A particle in a wavy disc with the harmonics 2 and 6

A hard wall follows (0.8ρ cos t, ρ sin t), with ρ = 1 + 0.1 cos 2t + 0.05 cos 6t. Bound the lowest eigenvalue λ of the continuum −∇² inside.

Bounds, including those on the sums u and v, are rounded outwards (lower ones down, upper ones up). Percentages come from the printed bounds.

The area is 0.805π, so Faber–Krahn gives λ ≥ 7.184. In polar coordinates, these two sums solve −∇²ψ = k²ψ exactly, for k = 2.65 and 2.76:

u = J₀(2.65r) − 0.04 J₂(2.65r) cos 2θ + 0.56 J₄(2.65r) cos 4θ + 16 J₆(2.65r) cos 6θ
v = J₀(2.76r) − 0.01 J₂(2.76r) cos 2θ + 0.01 J₄(2.76r) cos 4θ + 14 J₆(2.76r) cos 6θ

Along the part of the wall that symmetry doesn't repeat, with each term rounded to three decimals and left out if that gives zero:

t | r, θ | u on the wall | v on the wall
0° | 0.920, 0.0° | −0.017 − 0.017 + 0.038 + 0.059 = 0.063 | −0.068 − 0.005 + 0.001 + 0.064 = −0.008
7.5° | 0.910, 9.3° | −0.003 − 0.016 + 0.029 + 0.031 = 0.041 | −0.054 − 0.004 + 0.001 + 0.034 = −0.023
15° | 0.886, 18.5° | 0.031 − 0.013 + 0.009 − 0.017 = 0.010 | −0.020 − 0.003 − 0.019 = −0.042
22.5° | 0.862, 27.4° | 0.064 − 0.009 − 0.010 − 0.039 = 0.006 | 0.014 − 0.002 − 0.043 = −0.031
30° | 0.854, 35.8° | 0.075 − 0.005 − 0.024 − 0.032 = 0.014 | 0.024 − 0.001 − 0.035 = −0.012
37.5° | 0.871, 43.8° | 0.051 − 0.001 − 0.031 − 0.005 = 0.014 | −0.001 − 0.006 = −0.007
45° | 0.906, 51.3° | 0.003 + 0.004 − 0.033 + 0.033 = 0.007 | −0.048 + 0.001 − 0.001 + 0.036 = −0.012
52.5° | 0.940, 58.5° | −0.044 + 0.008 − 0.024 + 0.065 = 0.005 | −0.094 + 0.002 + 0.072 = −0.020
60° | 0.954, 65.2° | −0.062 + 0.012 − 0.007 + 0.061 = 0.004 | −0.112 + 0.003 + 0.067 = −0.042
67.5° | 0.939, 71.7° | −0.042 + 0.014 + 0.012 + 0.023 = 0.007 | −0.093 + 0.004 + 0.025 = −0.064
75° | 0.902, 77.9° | 0.007 + 0.016 + 0.024 − 0.016 = 0.031 | −0.044 + 0.004 − 0.017 = −0.057
82.5° | 0.865, 84.0° | 0.059 + 0.016 + 0.028 − 0.034 = 0.069 | 0.009 + 0.004 + 0.001 − 0.037 = −0.023
90° | 0.850, 90.0° | 0.081 + 0.016 + 0.029 − 0.038 = 0.088 | 0.031 + 0.004 + 0.001 − 0.042 = −0.006

A fine grid with a bound on the second derivative proves u ≥ 0.0032 and v ≤ −0.0057 on the whole wall. As v(0) = 1, a nodal domain of v lies inside, so λ ≤ 2.76² = 7.6176. If u were negative somewhere inside, that nodal domain would have the level 2.65², and so by Faber–Krahn an area of at least 0.8235π. The area 0.805π is too small. So u is positive, and by Barta λ ≥ 2.65² = 7.0225, which falls short of the first bound. Linear programs for the coefficients, which must leave a margin for the gaps in the grid, give:

highest order | lower | upper | gap/upper | time
0 | 6.35 | 8.01 | 21% | 0.2 s
2 | 6.54 | 7.96 | 18% | 0.3 s
4 | 6.58 | 7.92 | 17% | 0.3 s
8 | 7.20 | 7.41 | 2.8% | 0.5 s
14 | 7.272 | 7.339 | 0.91% | 0.7 s
22 | 7.293 | 7.319 | 0.36% | 1.1 s
34 | 7.3019 | 7.3098 | 0.11% | 1.1 s

The best lower bound, 7.3019, beats Faber–Krahn by 1.6%.